Fermions at fillings 3/8, 4/9 and 2/3 of the lowest Landau level, with V₁ = 1, V₅ = 0.5 and V₇ = 0.2

Spin-polarized fermions on the infinite plane are confined to the lowest Landau level, with ν particles per flux quantum. A pair with relative angular momentum m costs Vₘ, with V₁ = 1, V₅ = 0.5 and V₇ = 0.2, and all others zero. We bound e, the least energy per particle, in this projected model.

Bounds are rounded outwards: lower ones down, and upper ones (the trial states' energies) up. Gaps and percentages come from the printed numbers.

The guiding centres Rⱼ have a structure factor s = ⟨|Σⱼ exp(ik·Rⱼ)|²⟩/N ≥ 0, averaged over angles and without the mean density's peak. Write x = k² and [f] = ∫s f exp(−x/2) dx. A particle has on average aₘ = 2ν − 2(−1)ᵐ + [Lₘ] ≥ 0 partners of relative angular momentum m, with Laguerre's Lₘ(x). The statistics make aₘ = 0 for even m. Pairs of holes can't be negative in number either, so aₘ ≥ 8 − 4/ν for odd m. With U = L₁ + 0.5L₅ + 0.2L₇ = 17/10 − (49/10)x + (23/5)x² − 2x³ + (19/48)x⁴ − (47/1200)x⁵ + (7/3600)x⁶ − (1/25200)x⁷, e = ½ΣVₘaₘ = 1.7ν + 1.7 + [U]/2. Since s ≥ 0, any W ≤ U has [W] ≤ [U]. A certificate is a W whose moment the constraints bound from below. Interval arithmetic proves each inequality for all x > 0.

Those are the pair constraints. For three-fermion operators O, ⟨O†O + OO†⟩ ≥ 0 gives matrix conditions on the same unknowns. T2 is for a pair with odd m and a hole with angular momentum j about it, up to some m + j. Its diagonal is aₘ/4 + [ψ] ≥ 1, where ψ = 2(i!/(i + l)!) xˡ Lᵢ⁽ˡ⁾(x)² exp(−x/2), i = min(m, j) and l = |m − j|. T1 is for three particles, up to some total angular momentum, and starts with 3a₁ + a₃ ≥ 16 − 16/(3ν).

ν = 3/8. No short certificate was found that gains much.

ν = 4/9. Use T2 for m = 1 and j = 5, with ψ = (1/60)x⁴(5 − x)² exp(−x/2). The optimum with pair constraints alone violates it, with a₁/4 + [ψ] = 0.501.
W = −1.15L₀ + 0.8525L₁ − 0.74L₂ + 0.19L₃ − 0.48L₄ − 0.2L₆ + 0.2L₇ + 1.13ψ = −1.3275 + 1.7775x − 1.85x²/2 − 1.27x³/6 + 3.52x⁴/24 − 3x⁵/120 + 1.2x⁶/720 − 0.2x⁷/5040 + 1.13ψ ≤ U

x | 0.5 | 1 | 1.7 | 3.1 | 4 | 5.4 | 7 | 10
U | 0.174 | −0.241 | −0.367 | −1.907 | −3.759 | −5.913 | −4.997 | 1.986
W | −0.669 | −0.381 | −0.378 | −1.922 | −3.788 | −5.928 | −5.977 | −19.49

So [W] = −4.555 + 0.2a₇ + 1.13(a₁/4 + [ψ] − 1) + 0.19(3a₁ + a₃ − 4), and e ≥ 221/90 − 2.2775 = 641/3600.

ν = 2/3. Take W = U.

So [W] = −34/15 + (a₁ − 2) + 0.5(a₅ − 2) + 0.2(a₇ − 2), and e ≥ 17/6 − 17/15 = 1.7.

Upper bounds come from Hartree–Fock states. Uniform occupation gives 2νΣVₘ, and each density wave adds its direct energy less its exchange. Laughlin's 1/p state has aₘ = 0 for m < p, so its energy is at most the largest that the constraints then allow. Each crystal starts as named and is iterated towards self-consistency, which changes its pattern where marked. One crystal that converged poorly is left out.

State | ν = 3/8 | ν = 4/9 | ν = 2/3
uniform occupation | 1.275 | 1.52 | 2.267
stripes | 0.792 (period 3.1) | 1.06 (period 3.1) | 2.024 (period 3.1)
triangular Wigner crystal | 0.897 | 1.06 | 2.107 (of holes)
triangular crystal of 2-particle bubbles | 0.799 (relaxed to a honeycomb) | 1.35 | 2.163 (of holes)
triangular crystal of 3-particle bubbles | 1.089 | 1.32 | 2.181 (of holes)
triangular crystal of 4-particle bubbles | 1.175 | 1.37 | –
domains of Laughlin's 1/3 and 2/3 | 1.201 | 1.55 | 2.163

Optimized lower bounds follow, first from the pair constraints up to a given m, and last with one group of them left out.

Constraints | ν = 3/8 | ν = 4/9 | ν = 2/3 | Time
m ≤ 7 | 0 | 0 | 1.700 | 0.02 s
m ≤ 11 | 0 | 0 | 1.700 | 0.03 s
m ≤ 15 | 0 | 0 | 1.700 | 0.04 s
m ≤ 19 | 0 | 0 | 1.700 | 0.04 s
pairs and T1 to 15 | 0 | 0.39 | 1.700 | 0.2 s
pairs and T2 to 4 | 0 | 0 | 1.700 | 0.04 s
pairs and T2 to 10 | 0.156 | 0.51 | 1.714 | 0.4 s
pairs and T1 to 15 and T2 to 16 | 0.237 | 0.58 | 1.731 | 1 s
m ≤ 19 without aₘ ≥ 0 | −0.548 | −0.11 | 1.699 | –
m ≤ 19 without hole pairs | – | – | 1.294 | –

With gaps relative to the best trial energy:
At ν = 3/8, 0.237 ≤ e ≤ 0.792 (70%); T1 and T2 close 30% of the gap that pairs leave.
At ν = 4/9, 0.58 ≤ e ≤ 1.06 (45%); T1 and T2 close 55% of the gap that pairs leave.
At ν = 2/3, 1.731 ≤ e ≤ 2.024 (14%); T1 and T2 close 9.6% of the gap that pairs leave.

The first amplitudes at the relaxations' optima are uncertified. They're left out for ν = 3/8 and ν = 4/9.

m | 1 | 3 | 5 | 7
ν = 2/3: aₘ with pair constraints | 2.00 | 3.72 | 2.00 | 2.00
with T1 and T2 | 2.00 | 3.40 | 2.13 | 2.00
in the best trial state | 2.30 | 2.93 | 2.48 | 2.53